Partition function of an Ising ferromagnet on a 3×4 cylinder

Spins σ = ±1 on sites a to l have H = −ΣJσσ′ over 21 bonds.
J = 1: ab, ae, ai, bc, bf, bj, cd, cg, ck, dh, dl, ef, ei, fg, fj, gh, gk, hl, ij, jk, kl
Bound ln Z at kT = 3.

Bounds are rounded outwards (lower ones down, upper ones up), and the gaps between them come from the printed numbers.

As a trial state, keep only the tree ae, bf, cg, dh, ef, ei, fg, fj, gh, gk, hl. Correlations multiply along it, with t = tanh(1/3) = 0.3215, so the other bonds' J⟨σσ⟩ are: ab via ef, t³; ai via e, t²; bc via fg, t³; bj via f, t²; cd via gh, t³; ck via g, t²; dl via h, t²; ij via ef, t³; jk via fg, t³; kl via gh, t³. Gibbs–Bogoliubov adds (4t² + 6t³)/T to 12 ln 2 + 11 ln cosh(1/3), so ln Z ≥ 9.122. Retuning the tree's correlations gives 9.332, with gk moving most, to 0.64.

If a random tree contains each bond with probability ρ, then H is the mean of tree models with couplings J/ρ, and convexity bounds ln Z from above. With the two trees
ai, bc, bj, cd, cg, dh, ef, ei, fg, jk, kl
ab, ae, bf, ck, dl, fj, gh, gk, hl, ij, jk
equally likely, ln Z ≤ 12 ln 2 + 10 ln cosh(2/3) + ln cosh(1/3) ≤ 10.448. Over all 39,675 spanning trees, ρ is the effective resistance: 152/345 on bf, bj, cg, ck, fj, gk; 182/345 on ae, ai, dh, dl, ei, hl; 13/23 on bc, fg, jk; 67/115 on ab, cd, ef, gh, ij, kl. That gives 10.429.

Any n sites can hold Σρ ≤ n − 1, and within that limit the best ρ evens out |J|/ρ. The densest part is the whole graph, with Σ|J| = 21 for eleven tree bonds. So ln Z ≤ 12 ln 2 + 11 ln cosh(7/11) ≤ 10.410, whatever the signs.

Splitting Z by the relative signs of some spins merges them into one, which feels the sum of their fields. Each line bounds one branch's ln Z with its own best ρ, after any constant ΣJσσ′/T among the merged spins.
b = g: field a + 2c + 2f + h + j + k; 11 ln 2 + 4 ln cosh(3/4) + 6 ln cosh(2/3) ≤ 9.9026
b = −g: field a − h + j − k; 11 ln 2 + 10 ln cosh(17/30) ≤ 9.1510
b = g = j: field a + 2c + 3f + h + i + 2k; 1/3 + 10 ln 2 + ln cosh(1) + 2 ln cosh(5/6) + 6 ln cosh(2/3) ≤ 9.5698664
b = g = −j: field a + 2c + f + h − i; −1/3 + 10 ln 2 + ln cosh(2/3) + 8 ln cosh(7/12) ≤ 8.0958916
b = −g = j: field a + f − h + i; 1/3 + 10 ln 2 + 4 ln cosh(7/12) + 4 ln cosh(1/2) + ln cosh(1/3) ≤ 8.4449550
b = −g = −j: field a − f − h − i − 2k; −1/3 + 10 ln 2 + ln cosh(2/3) + 8 ln cosh(7/12) ≤ 8.0958916
b = g = j = e: field 2a + 2c + 4f + h + 2i + 2k; 1/3 + 9 ln 2 + ln cosh(4/3) + 4 ln cosh(5/6) + 3 ln cosh(2/3) ≤ 9.1543
b = g = j = −e: field 2c + 2f + h + 2k; 1/3 + 9 ln 2 + 2 ln cosh(5/6) + 4 ln cosh(2/3) + ln cosh(1/3) ≤ 8.0826
b = g = −j = e: field 2a + 2c + 2f + h; −1/3 + 9 ln 2 + 3 ln cosh(2/3) + 4 ln cosh(7/12) + ln cosh(1/3) ≤ 7.2272
b = g = −j = −e: field 2c + h − 2i; −1/3 + 9 ln 2 + 2 ln cosh(2/3) + 4 ln cosh(7/12) + ln cosh(1/3) ≤ 7.0197
b = −g = j = e: field 2a + 2f − h + 2i; 1/3 + 9 ln 2 + 2 ln cosh(5/6) + ln cosh(2/3) + 4 ln cosh(1/2) + ln cosh(1/3) ≤ 7.9406
b = −g = j = −e: field −h; 1/3 + 9 ln 2 + 4 ln cosh(1/2) + 2 ln cosh(1/3) ≤ 7.1613
b = −g = −j = e: field 2a − h − 2k; −1/3 + 9 ln 2 + 2 ln cosh(2/3) + 4 ln cosh(7/12) + ln cosh(1/3) ≤ 7.0197
b = −g = −j = −e: field −2f − h − 2i − 2k; −1/3 + 9 ln 2 + 3 ln cosh(2/3) + 4 ln cosh(7/12) + ln cosh(1/3) ≤ 7.2272
The table sums Z over these branches and those of further splits, giving each its own retuned tree for the lower bound. The spins are picked greedily for the upper bound, in an untimed search. Gaps are relative to ln Z − 12 ln 2, which by enumeration is 1.443.
spins merged | ln Z ≥ | ln Z ≤ | gap | time
bg | 9.414 | 10.289 | 61% | 0.1 s
bgj | 9.505 | 10.148 | 45% | 0.2 s
bgje | 9.613 | 9.989 | 26% | 0.3 s
bgjed | 9.699 | 9.929 | 16% | 0.5 s
bgjedk | 9.742 | 9.821 | 5.5% | 0.4 s
bgjedka | 9.752 | 9.791 | 2.7% | 0.5 s
bgjedkah | 9.761 | 9.762 | 0.069% | 0.2 s

Of four rings of 3 bonds, none is frustrated; of nine rings of 4 bonds, none is frustrated. Enumeration gives the levels −21 (×2), −15 (×18), −13 (×24), −11 (×36), … and ln Z = 9.761. Bethe's choice ρ = 1 gives 9.463, which the bounds already show to be too low. At other temperatures, without branching, ln Z is bounded as follows.
T | tree ≥ | exact | reweighted ≤
12 | 8.35 | 8.39 | 8.46
6 | 8.49 | 8.64 | 8.87
3/2 | 14.84 | 14.94 | 15.53
3/4 | 28.69 | 28.70 | 28.77